Bounding an observable with 2-RDM conditions: 5 electrons in 6 orbitals of BSe at 1.50 Å

BSe, with its nuclei 1.50 Å apart along z. We keep 5 electrons in 6 localized ROHF/def2-TZVP orbitals of the doublet, and freeze the other 34. Filled in the mean field: 1 = σ(B–Se), 2 = πx(B–Se). Half filled: 3 = sp(B). Empty: 4 = πx*(B–Se), 5 = πy*(B–Se), 6 = σ*(B–Se).

H = Σ h_pq E_pq + ½ Σ (pq|rs)(E_pq E_rs − δ_qr E_ps), where E_pq = a_p†a_q + b_p†b_q, and a and b annihilate up and down electrons. Our bounds are for this finite model, defined by these rounded integrals, with h_pq = h_qp, (pq|rs) = (qp|rs) = (rs|pq) and all others zero. All energies are in millihartree.
h11 = −2732, h22 = −1908, h33 = −1751, h44 = −1652, h55 = −1672, h66 = −1339, h13 = 107, h16 = −80, h24 = −109, h36 = −52
(11|11) = 625, (11|22) = 435, (11|33) = 374, (11|44) = 417, (11|55) = 417, (11|66) = 490, (22|22) = 400, (22|33) = 293, (22|44) = 359, (22|55) = 333, (22|66) = 381, (33|33) = 536, (33|44) = 399, (33|55) = 399, (33|66) = 352, (44|44) = 412, (44|55) = 376, (44|66) = 382, (55|55) = 412, (55|66) = 382, (66|66) = 433
(12|12) = 68, (13|13) = 28, (14|14) = 26, (15|15) = 26, (16|16) = 75, (23|23) = 10, (24|24) = 79, (25|25) = 9, (26|26) = 22, (34|34) = 46, (35|35) = 46, (36|36) = 25, (45|45) = 18, (46|46) = 31, (56|56) = 31
(11|13) = −67, (11|16) = 30, (11|24) = 32, (11|36) = 14, (22|13) = −33, (22|16) = −10, (22|24) = −19, (22|36) = 21, (33|13) = 27, (33|16) = 59, (33|24) = 90, (33|36) = −55, (44|13) = −1, (44|16) = 43, (44|24) = 51, (44|36) = −5, (55|13) = −1, (55|16) = 43, (55|24) = 43, (55|36) = −5, (66|13) = −38, (66|16) = 20, (66|24) = 15, (66|36) = 9
(12|14) = 17, (12|23) = 2, (12|26) = −7, (12|34) = 23, (12|46) = 39, (13|16) = 12, (13|24) = 18, (13|36) = −10, (14|23) = 10, (14|26) = 18, (14|34) = 22, (14|46) = 17, (15|35) = 22, (15|56) = 17, (16|24) = 58, (16|36) = −20, (23|26) = 7, (23|34) = 18, (23|46) = 4, (24|36) = −20, (25|45) = 4, (26|34) = 6, (26|46) = 2, (34|46) = 17, (35|56) = 17

We want two-sided bounds on A = E42², twice the amplitude for moving a pair from πx(B–Se) to πx*(B–Se), in the lowest doublet. Which conditions matter for it? The variational 2-RDM (two-electron reduced density matrix) lower bound, or bootstrap, is a semidefinite program. Its unknowns are the one- and two-body moments (expectation values), and it minimizes ⟨H⟩ under conditions that the true state meets. The moments that it finds, the minimizer, need not be those of any state. They can be taken real, and averaged over spin rotations and the changes of orbitals' signs that leave H unchanged. For an open shell, averaging over rotations makes the program smaller but the bound weaker. We start with the sum rules ⟨N⟩ = 5, ⟨E_pq N⟩ = 5⟨E_pq⟩ and ⟨S²⟩ = ¾, and with ⟨O†O⟩ ≥ 0 for every O that removes two electrons (the P condition), adds two (Q) or moves one (G). To bound A, we minimize ⟨A⟩ or ⟨−A⟩ instead, with the ceiling ⟨H⟩ ≤ −7129.40, which is just above the energy of the trial state. At each step we try further conditions, going on to larger ones, up to a limit, if none gains much. We shortlist them by their results, and from that list keep the cheapest that narrows the range at least nine tenths as much as the best. Tables also give the gain in the energy bound.

For orbital 1, say, α1 = a1†a1, β1 = b1†b1, α1′ = 1 − α1, n1 = E11, m1 = 2 − n1, q1 = n1 − 1, S1 is its spin, and z1, s1 and d1 project on zero, single and double occupation. A configuration lists the number of electrons in each orbital. We compare with a trial state, here the lowest doublet eigenvector, at −7129.409. Its main configurations, with their weights rounded down, are 221000 97.0%, 201200 1.2%, 211100 0.94%, 111101 0.37%, 021002 0.08%, 210101 0.08%. Numbers are computed in floating point unless they are called proved. Proved bounds are rounded outwards. Unproved energies and gains can be off by 1 in their last digit, as we round them so that they add up. Working uses the printed numbers, an expectation value given without working uses the unrounded moments, and a 0 may be a small number rounded.

The trial state has ⟨A⟩ = −0.2189. Adding λA to H, made Hermitian, would change its energy by λ⟨A⟩ − ½χλ² to second order, with χ = 2.69 per hartree. So actual states with a small extra energy g can shift ⟨A⟩ by about √(2χg). P, Q and G bound the energy by −7134.592, which is g = 5.192 below the ceiling, and that suggests a range of ±0.1671. Diagonalizing H + λA for all λ shows that actual doublet states within that g shift it by −0.1629 and +0.1699 at most.

Step 1. The range is −0.4102 to −0.0469, a width of 0.3633. We always look at the end that is further from the trial state's value. Here that is the lower end, the minimizer of ⟨A⟩. We show a few of the moments, rounded, in units of 10⁻⁴. We mostly pick ones that differ a lot from the trial state's, or that A or a test below depends on.
moment | meaning | trial state | minimizer
d4 | πx*(B–Se) doubly occupied | 131 | 494
m2 | holes in πx(B–Se) | 401 | 1101
n4 | electrons in πx*(B–Se) | 409 | 1057
m2n4 | holes in πx(B–Se) times electrons in πx*(B–Se) | 644 | 2028
q3n4 | excess electrons in sp(B) times electrons in πx*(B–Se) | −12 | −109
S3·S4 | spin correlation of sp(B) and πx*(B–Se) | −1 | 86
E42² | a pair from πx(B–Se) to πx*(B–Se) | −2189 | −4102
Against the trial state, the minimizer changes the terms of H that move no electrons by +27.27. Among the others, it saves most on moving a pair from πx(B–Se) to πx*(B–Se) (−15.11).

In the first two steps we search separately for broken equations ⟨[H, E_pq]⟩ = 0, and may reserve a numbered test for one of them, even if other kinds of test promise more. To find the other numbered tests, we scan thousands of simple inequalities at the minimizer, and pick a few that it breaks, favouring short ones with a large estimated gain. For contrast, we sometimes add one that it meets.

(1) An eigenstate's energy doesn't change to first order when πx(B–Se) is rotated into πx*(B–Se), so ⟨[H, E42]⟩ = 0. We write out the commutator's largest terms, with the moments as plain numbers, and add the others last.
⟨[H, E42]⟩ = ⟨485 E42 + 70 E42² + 36 E32E43 − 35 m2n4 + 53 E61E42 + 51 n4 − 102 d4 + …⟩ = 485(0.0708) + 70(−0.4102) + 36(−0.213) − 35(0.2028) + 53(−0.1124) + 51(0.1057) − 102(0.0494) + 7.21 ≈ −7.54, which is impossible.

(2) The spin of sp(B) can couple to πx*(B–Se) only while that holds one electron, and S3·S4 is −¾ in a singlet and ¼ in a triplet. So S3·S4 ≤ ¼ s4.
⟨¼ s4 − S3·S4⟩ = ¼(69) − 86 ≈ −69, which is impossible. The trial state gives 38.

(3) X = α3 + β3 + α4 + β5 − 1 takes integer values, so X(X − 1) ≥ 0.
⟨½X(X − 1)⟩ = ⟨1 − α3 − β3 − α4 − β5 + α3β3 + α3α4 + β3α4 + α3β5 + β3β5 + α4β5⟩ = 10000 − 4996 − 4996 − 529 − 31 + 17 + 266 + 208 + 1 + 1 + 21 = −38, which is impossible. The trial state gives 9.2.

Erdahl's T1 condition is ⟨O†O + OO†⟩ ≥ 0 for any sum O of products of three annihilators. The three-body terms cancel. T2 is like T1, but for products of a creator followed by two annihilators. Braces limit O to some orbitals. Three sets in braces give the orbitals for each of O's three factors. Doublet or quartet limits O to that spin. We can ask that a few orbitals have a positive reduced density matrix, with only the electron numbers and spins that the other orbitals can complete. Its higher moments are new unknowns, shared with any other condition on those orbitals. The Brillouin conditions are ⟨[H, E_pq]⟩ = 0, which holds in any eigenstate.
A condition's cost is its number of Lagrange multipliers: one for an equation or inequality, and r(r + 1)/2 for each spin block with r rows, which makes 2034 for P, Q and G.
To search for good orbitals for a type of condition, we estimate the gains of many choices for the end that we look at, solve with up to three of the most promising, and list the best for that end. Other candidates may just take the orbitals of a numbered test. In all we solve with 14 conditions, and list 9.
condition | cost | energy gain | least ⟨A⟩ | greatest ⟨A⟩ | width
(3) alone | 1 | 0.240 | −0.4056 | −0.0508 | 0.3548
(1) alone | 1 | 0.000 | −0.4092 | −0.0470 | 0.3622
density matrix of {3,4} | 15 | 0.127 | −0.4050 | −0.0487 | 0.3563
Brillouin conditions | 15 | 0.000 | −0.4092 | −0.0470 | 0.3622
T1 on {3}{2,4}{2,3,4} | 22 | 0.565 | −0.3847 | −0.0491 | 0.3356
T1 on {2,3,4} | 37 | 0.587 | −0.3840 | −0.0496 | 0.3344
(3) for every choice of orbitals | 60 | 0.253 | −0.4055 | −0.0515 | 0.3540
density matrix of {2,3,4} | 104 | 0.893 | −0.3758 | −0.0547 | 0.3211
quartet T2 on {1,2,3,4,6}†{1,6}{4,6} | 120 | 0.376 | −0.3986 | −0.0554 | 0.3432
The Brillouin conditions close 0% of the energy gap, and under 1% of the range. We keep the density matrix of {2,3,4}.

Step 2. We look at the upper end, the minimizer of ⟨−A⟩.
moment | meaning | trial state | minimizer
d5 | πy*(B–Se) doubly occupied | 8 | 31
n4 | electrons in πx*(B–Se) | 409 | 224
S4·S5 | spin correlation of πx*(B–Se) and πy*(B–Se) | 0 | 10
E42² | a pair from πx(B–Se) to πx*(B–Se) | −2189 | −547
E61E42 | electrons from σ(B–Se) to σ*(B–Se) and from πx(B–Se) to πx*(B–Se) | −1085 | −1283

(4) Let F be the part of H on σ(B–Se) and sp(B), with the mean field of electrons outside (2 in orbital 2), which makes h11 = −1930, h33 = −1175 and h13 = 39.
Diagonalizing it for each number of electrons and spin that can occur there, and rounding down to eighths, shows that F is at least: (0, 0) 0, (1, ½) −1932.125, (2, 0) −3238.875, (2, 1) −2759, (3, ½) −3690.125, (4, 0) −3609.
With X = n1 + n3 − 3 and T = S1 + S3, it follows that F ≥ L = −3969.125 − 53 X + 413 X² + 372 T². This is a subsystem constraint.
As plain numbers, the minimizer has ⟨F⟩ = −3675.65, ⟨X⟩ = −0.0108, ⟨X²⟩ = 0.0305 and ⟨T²⟩ = 0.7497, so ⟨F − L⟩ = −3675.65 + 3969.125 + 53(−0.0108) − 413(0.0305) − 372(0.7497) ≈ 1.42, so it holds. The trial state gives 2.48.

(5) While πy*(B–Se) holds one electron, the other orbitals have spin 0 or 1, to make ½ in all. Then S5·S = ½(S² + S5² − (S − S5)²) is ¾ or −¼. So S5·S ≤ ¾ s5.
⟨S5·S⟩ = ⟨¾ s5 + S1·S5 + S2·S5 + S3·S5 + S4·S5 + S5·S6⟩ = ¾(3) + (−2) + 7 + 4 + 10 + (−1) = 20.25
⟨¾ s5 − S5·S⟩ = ¾(3) − 20.25 = −18, which is impossible. The trial state gives 0.

(6) W = S5·S6 − 3 S4·S5 vanishes unless πy*(B–Se) has an unpaired electron. If only orbital 6 has one too, W ≥ −¾, and if only 4 has, W ≥ −¾. If both have, W is −½ in the quartet and ½ ± ½√13 in the doublets. So, rounding down, W ≥ −(11/8) s5.
⟨(11/8) s5 + S5·S6 − 3 S4·S5⟩ = (11/8)(3) + (−1) − 3(10) ≈ −26.9, which is impossible. The trial state gives 0.

We solve with 27 conditions, and list 10. From a long list like this one we also drop some at random, but never the best of all for that end.
condition | cost | energy gain | least ⟨A⟩ | greatest ⟨A⟩ | width
(6) alone | 1 | 0.046 | −0.3755 | −0.0553 | 0.3202
(5) alone | 1 | 0.091 | −0.3737 | −0.0563 | 0.3174
(4) alone | 1 | 0.000 | −0.3758 | −0.0547 | 0.3211
(5) for every choice of orbitals | 6 | 0.091 | −0.3737 | −0.0563 | 0.3174
Brillouin conditions | 15 | 0.002 | −0.3750 | −0.0548 | 0.3202
density matrix of {4,5,6} | 104 | 0.050 | −0.3752 | −0.0566 | 0.3186
quartet T2 on {1,2,4,6}†{1,4,6}{3,4,6} | 300 | 0.569 | −0.3646 | −0.0754 | 0.2892
T1 on {1,2,4,6}{1,2,4,6}{2,3,4,6} | 721 | 0.771 | −0.3549 | −0.0738 | 0.2811
T1 on {1,2,3,4,6} | 875 | 0.896 | −0.3525 | −0.0776 | 0.2749
T2 on {1,2,6}†{1,2,4}{3,4,6} | 1626 | 0.521 | −0.3646 | −0.0781 | 0.2865
We keep T1 on {1,2,3,4,6}.

Step 3. We look at the upper end, the minimizer of ⟨−A⟩.
moment | meaning | trial state | minimizer
d5 | πy*(B–Se) doubly occupied | 8 | 50
n4 | electrons in πx*(B–Se) | 409 | 198
z1 | σ(B–Se) empty | 13 | 31
E42² | a pair from πx(B–Se) to πx*(B–Se) | −2189 | −776
E61E42 | electrons from σ(B–Se) to σ*(B–Se) and from πx(B–Se) to πx*(B–Se) | −1085 | −1249

(7) The spin of sp(B) can couple to πy*(B–Se) only while that holds one electron. So S3·S5 ≤ ¼ s5.
⟨¼ s5 − S3·S5⟩ = ¼(5) − 14 = −12.75, which is impossible. The trial state gives 0.

(8) The spin of σ(B–Se) can't pair fully with πx(B–Se) and σ*(B–Se) at once. They have spin j ≤ 1, and its product with a spin ½ is at least −(j + 1)/2. So S1·(S2 + S6) ≥ −s1.
⟨s1 + S1·S2 + S1·S6⟩ = 35 + (−19) + (−25) = −9, which is impossible. The trial state gives 15.3.

T2′ extends T2 by letting each of its two squares add its own single annihilators, on any of the same orbitals, to O.
We solve with 26 conditions, and list 10.
condition | cost | energy gain | least ⟨A⟩ | greatest ⟨A⟩ | width
(8) alone | 1 | 0.080 | −0.3507 | −0.0788 | 0.2719
Brillouin conditions | 15 | 0.000 | −0.3519 | −0.0777 | 0.2742
density matrix of {3,5} | 15 | 0.121 | −0.3500 | −0.0808 | 0.2692
(7) for every choice of orbitals | 30 | 0.287 | −0.3465 | −0.0842 | 0.2623
(8) for every choice of orbitals | 60 | 0.080 | −0.3507 | −0.0788 | 0.2719
T2 on {1,3,5}†{1,5}{3,6} | 378 | 0.275 | −0.3481 | −0.0849 | 0.2632
T2′ on {1,3,5} | 606 | 0.191 | −0.3488 | −0.0834 | 0.2654
T2′ on {1,3,6}†{1,6}{2,4} | 673 | 0.354 | −0.3453 | −0.0890 | 0.2563
quartet T2 on {1,3,4,6}†{1,3,4,6}{2,3,4,6} | 820 | 1.027 | −0.3346 | −0.1061 | 0.2285
T1 on {1,2,4,5,6} | 875 | 0.234 | −0.3478 | −0.0860 | 0.2618
We keep quartet T2 on {1,3,4,6}†{1,3,4,6}{2,3,4,6}.

Step 4. We look at the lower end, the minimizer of ⟨A⟩.
moment | meaning | trial state | minimizer
d5 | πy*(B–Se) doubly occupied | 8 | 35
m2 | holes in πx(B–Se) | 401 | 788
n4 | electrons in πx*(B–Se) | 409 | 757
S3·S5 | spin correlation of sp(B) and πy*(B–Se) | 0 | 8
E42² | a pair from πx(B–Se) to πx*(B–Se) | −2189 | −3346

(9) W = 2 S1·S5 − 3 S3·S5 vanishes unless πy*(B–Se) has an unpaired electron. If only orbital 1 has one too, W ≥ −3/2, and if only 3 has, W ≥ −¾. If both have, W is −¼ in the quartet and ¼ ± ½√19 in the doublets. So, rounding down, W ≥ −2 s5.
⟨2 s5 + 2 S1·S5 − 3 S3·S5⟩ = 2(1) + 2(−2) − 3(8) = −26, which is impossible. The trial state gives 0.

We solve with 26 conditions, and list 10.
condition | cost | energy gain | least ⟨A⟩ | greatest ⟨A⟩ | width
Brillouin conditions | 15 | 0.001 | −0.3341 | −0.1062 | 0.2279
T1 on {2,4,5} | 37 | 0.004 | −0.3345 | −0.1061 | 0.2284
density matrix of {1,3,5} | 104 | 0.139 | −0.3311 | −0.1101 | 0.2210
(9) for every choice of orbitals | 120 | 0.054 | −0.3333 | −0.1071 | 0.2262
T1 on {5}{1,4}{2,3,4,6} | 148 | 0.223 | −0.3298 | −0.1138 | 0.2160
density matrices of {1,3,5}, {2,3,5}, {3,4,5} and {3,5,6} | 416 | 0.236 | −0.3274 | −0.1120 | 0.2154
density matrix of {1,3,5,6} | 846 | 0.630 | −0.3171 | −0.1228 | 0.1943
all of T1 | 2695 | 0.464 | −0.3235 | −0.1207 | 0.2028
T2′ on {1,3,5,6} | 2928 | 0.380 | −0.3240 | −0.1156 | 0.2084
quartet T2 | 4095 | 0.517 | −0.3216 | −0.1177 | 0.2039
We keep the density matrix of {1,3,5,6}.

Step 5. We look at the lower end, the minimizer of ⟨A⟩.
moment | meaning | trial state | minimizer
d5 | πy*(B–Se) doubly occupied | 8 | 27
m2 | holes in πx(B–Se) | 401 | 709
n4 | electrons in πx*(B–Se) | 409 | 693
S2·S5 | spin correlation of πx(B–Se) and πy*(B–Se) | 0 | 9
E42² | a pair from πx(B–Se) to πx*(B–Se) | −2189 | −3171

(10) X = β2′ + β5 − α5 takes integer values, so X(X − 1) ≥ 0.
⟨½X(X − 1)⟩ = ⟨α5 − β2′α5 + β2′β5 − α5β5⟩ = 29 − 22 + 16 − 27 = −4, which is impossible. The trial state gives 0.

A triangle inequality says that the probabilities of an occupation pattern on three spin orbitals and of its opposite have a nonnegative sum.
We solve with 30 conditions, and list 10.
condition | cost | energy gain | least ⟨A⟩ | greatest ⟨A⟩ | width
T2 on {5}†{5}{2,4} | 13 | 0.072 | −0.3150 | −0.1244 | 0.1906
Brillouin conditions | 15 | 0.001 | −0.3168 | −0.1229 | 0.1939
(10) for every choice of orbitals | 30 | 0.028 | −0.3163 | −0.1235 | 0.1928
all triangle inequalities | 440 | 0.028 | −0.3163 | −0.1235 | 0.1928
density matrix of {1,2,3,4} | 846 | 0.477 | −0.3022 | −0.1371 | 0.1651
T1 on {1,2,4,5,6} | 875 | 0.020 | −0.3168 | −0.1232 | 0.1936
quartet T2 on {1,2,3,4,6} | 1275 | 0.280 | −0.3089 | −0.1288 | 0.1801
density matrices of {1,2,3,4} and {2,3,4,5} | 1692 | 0.593 | −0.2976 | −0.1401 | 0.1575
quartet T2 | 4095 | 0.334 | −0.3071 | −0.1301 | 0.1770
T2′ on {1,2,3,4,5}†{1,2,3,4}{2,4,5,6} | 13773 | 0.677 | −0.2945 | −0.1420 | 0.1525
We keep T2′ on {1,2,3,4,5}†{1,2,3,4}{2,4,5,6}.

Step 6. We look at the upper end, the minimizer of ⟨−A⟩.
moment | meaning | trial state | minimizer
n4 | electrons in πx*(B–Se) | 409 | 265
m2n4 | holes in πx(B–Se) times electrons in πx*(B–Se) | 644 | 371
E42² | a pair from πx(B–Se) to πx*(B–Se) | −2189 | −1420
E51E53 | electrons from σ(B–Se) to πy*(B–Se) and from sp(B) to πy*(B–Se) | −231 | −342
E61E42 | electrons from σ(B–Se) to σ*(B–Se) and from πx(B–Se) to πx*(B–Se) | −1085 | −1138

We solve with 10 conditions, and list 7.
condition | cost | energy gain | least ⟨A⟩ | greatest ⟨A⟩ | width
Brillouin conditions | 15 | 0.001 | −0.2942 | −0.1421 | 0.1521
all triangle inequalities | 440 | 0.000 | −0.2945 | −0.1420 | 0.1525
density matrix of {1,2,4,5} | 846 | 0.026 | −0.2938 | −0.1432 | 0.1506
T1 on {1,2,3,4,5} | 875 | 0.000 | −0.2945 | −0.1420 | 0.1525
all of T1 | 2695 | 0.011 | −0.2941 | −0.1425 | 0.1516
T2′ on {1,3,6}†{1,2,4}{2,3,4,6} | 2863 | 0.007 | −0.2943 | −0.1424 | 0.1519
T2 on {1,2,3,4,6}†{2,3,4,6}{1,2,3,4,6} | 8535 | 0.280 | −0.2835 | −0.1520 | 0.1315
We keep T2 on {1,2,3,4,6}†{2,3,4,6}{1,2,3,4,6}.

For comparison, we add whole conditions to P, Q and G in place of ours.
condition | cost | energy gap | width | width with the Brillouin conditions too
all of T1 | 2695 | 2.489 | 0.2307 | 0.2301
all of T2′ | 30201 | 0.127 | 0.0542 | 0.0541

For the member of the multiplet with Sz = S, which S₊ annihilates, instead of the average over rotations, P, Q and G alone would cost 5772 and leave an energy gap of 1.714.

For the conditions that we kept, the Lagrange multipliers write A and −A as constants plus terms with nonnegative expectation values (sum-of-squares certificates, too long to print). Rounding them and the trial state, checking in exact arithmetic and rounding the result outwards proves −0.2835 ≤ ⟨A⟩ ≤ −0.1519.